Two coupled potential curves

(a) A particle on the line with two internal states has H = −d²/dx² + [[V₁, C], [C, V₂]] (ħ²/2m = 1), with V₁ = x² + x, V₂ = 9x² − 6x and C = 2x. Enclose its lowest energy E₀.
(b) As in (a), with V₁ = x² + 2x.
(c) As in (a), with V₁ = x² + 4x.

Bounds are rounded outwards (lower ones down, upper ones up). Gaps and percentages come from the rounded numbers as printed.

(a) Each channel obeys −d²/dx² ≥ W′ − W² with a W of its own. So with Uᵢ = Vᵢ + Wᵢ′ − Wᵢ², H ≥ E if U₁ > E and (U₁ − E)(U₂ − E) ≥ C² everywhere.

Take W₁ = W₂ = x/2, and E = −1. Then
  U₁ − E = 3x²/4 + x + 3/2 = (3/4)(x + 2/3)² + 7/6
  U₂ − E = 35x²/4 − 6x + 3/2
  (U₁ − E)(U₂ − E) − C² = 105x⁴/16 + 17x³/4 + 17x²/4 − 15x/2 + 9/4 = (x − 1/3)²[(105/16)(x + 23/35)² + 2047/840] + 4(x − 89/144)² + 707/5184
so E₀ ≥ −1.

Take W₁ = 2x/3 + 1/3 and W₂ = 2x − 1, and E = −1/8. Then
  U₁ − E = 5x²/9 + 5x/9 + 49/72 = (5/9)(x + 1/2)² + 13/24
  U₂ − E = 5x² − 2x + 9/8
  (U₁ − E)(U₂ − E) − C² = 25x⁴/9 + 5x³/3 − 13x²/12 − 53x/72 + 49/64 = (25/9)(x² + 3x/10 − 1/4)² + (1/18)(x − 23/8)² + 17/128
so E₀ ≥ −1/8 > −0.13.

Upper bound. Put exp(−a(x − bᵢ)²/2) in channel i, with overlap exp(−a(b₁ − b₂)²/4). For a = 1, b₁ = −1/2 and b₂ = −1/2, the channels' energies are 1/2 + 1/2 − 1/4 = 3/4 and 1/2 + 9/2 + 21/4 = 41/4, and their coupling is −1. So E₀ ≤ 11/2 − √((19/4)² + 1) = 11/2 − √377/4 < 0.65.

So −0.13 ≤ E₀ ≤ 0.65, a gap of 42% of the height above the lower adiabatic curve's minimum (1.84). Numerically (uncertified) E₀ ≈ 0.540. On the same scale the lower bounds −1.00 and −0.13 miss it by 84% and 36%, and the upper by 6.0%.

(b) Take W₁ = W₂ = x/2, and E = −4/3. Then
  U₁ − E = 3x²/4 + 2x + 11/6 = (3/4)(x + 4/3)² + 1/2
  U₂ − E = 35x²/4 − 6x + 11/6
  (U₁ − E)(U₂ − E) − C² = 105x⁴/16 + 13x³ + 17x²/12 − 22x/3 + 121/36 = (x + 4/3)²[(105/16)(x − 12/35)² + 2459/9380] + (48/67)(x − 35/24)²
so E₀ ≥ −4/3 > −1.334.

Take W₁ = 4x/5 + 4/5 and W₂ = 7x/5 − 2/5, and E = −3/5. Then
  U₁ − E = 9x²/25 + 18x/25 + 19/25 = (9/25)(x + 1)² + 2/5
  U₂ − E = 176x²/25 − 122x/25 + 46/25
  (U₁ − E)(U₂ − E) − C² = 1584x⁴/625 + 414x³/125 − 938x²/625 − 298x/125 + 874/625 = (1584/625)(x² + 115x/176 − 7/12)² + (8227/22000)(x − 4972/8227)² + 3286/8227
so E₀ ≥ −3/5 = −0.6.

For a = 1, b₁ = −1 and b₂ = −1, the channels' energies are 1/2 + 1/2 − 1 = 0 and 1/2 + 9/2 + 15 = 20, and their coupling is −2. So E₀ ≤ 10 − √(10² + 4) = 10 − 2√26 < −0.198.

So −0.600 ≤ E₀ ≤ −0.198, a gap of 39% of the height above the lower adiabatic curve's minimum (1.03). Numerically (uncertified) E₀ ≈ −0.2217. On the same scale the lower bounds −1.334 and −0.600 miss it by 108% and 37%, and the upper by 2.3%.

(c) Take W₁ = W₂ = 2x/3 + 4/3, and E = −15/4. Then
  U₁ − E = 5x²/9 + 20x/9 + 95/36 = (5/9)(x + 2)² + 5/12
  U₂ − E = 77x²/9 − 70x/9 + 95/36
  (U₁ − E)(U₂ − E) − C² = 385x⁴/81 + 1190x³/81 + 149x²/54 − 2375x/162 + 9025/1296 = (385/81)(x² + 17x/11 − 19/20)² + (5/108)(x − 38/5)² + 155x²/396
so E₀ ≥ −15/4 = −3.75.

For a = 1, b₁ = −2 and b₂ = −2, the channels' energies are 1/2 + 1/2 − 4 = −3 and 1/2 + 9/2 + 48 = 53, and their coupling is −4. So E₀ ≤ 25 − √(28² + 16) = 25 − 20√2 < −3.284.

So −3.750 ≤ E₀ ≤ −3.284, a gap of 46% of the height above the lower adiabatic curve's minimum (1.01). Numerically (uncertified) E₀ ≈ −3.2958. On the same scale the lower bound misses it by 45%, and the upper by 1.2%.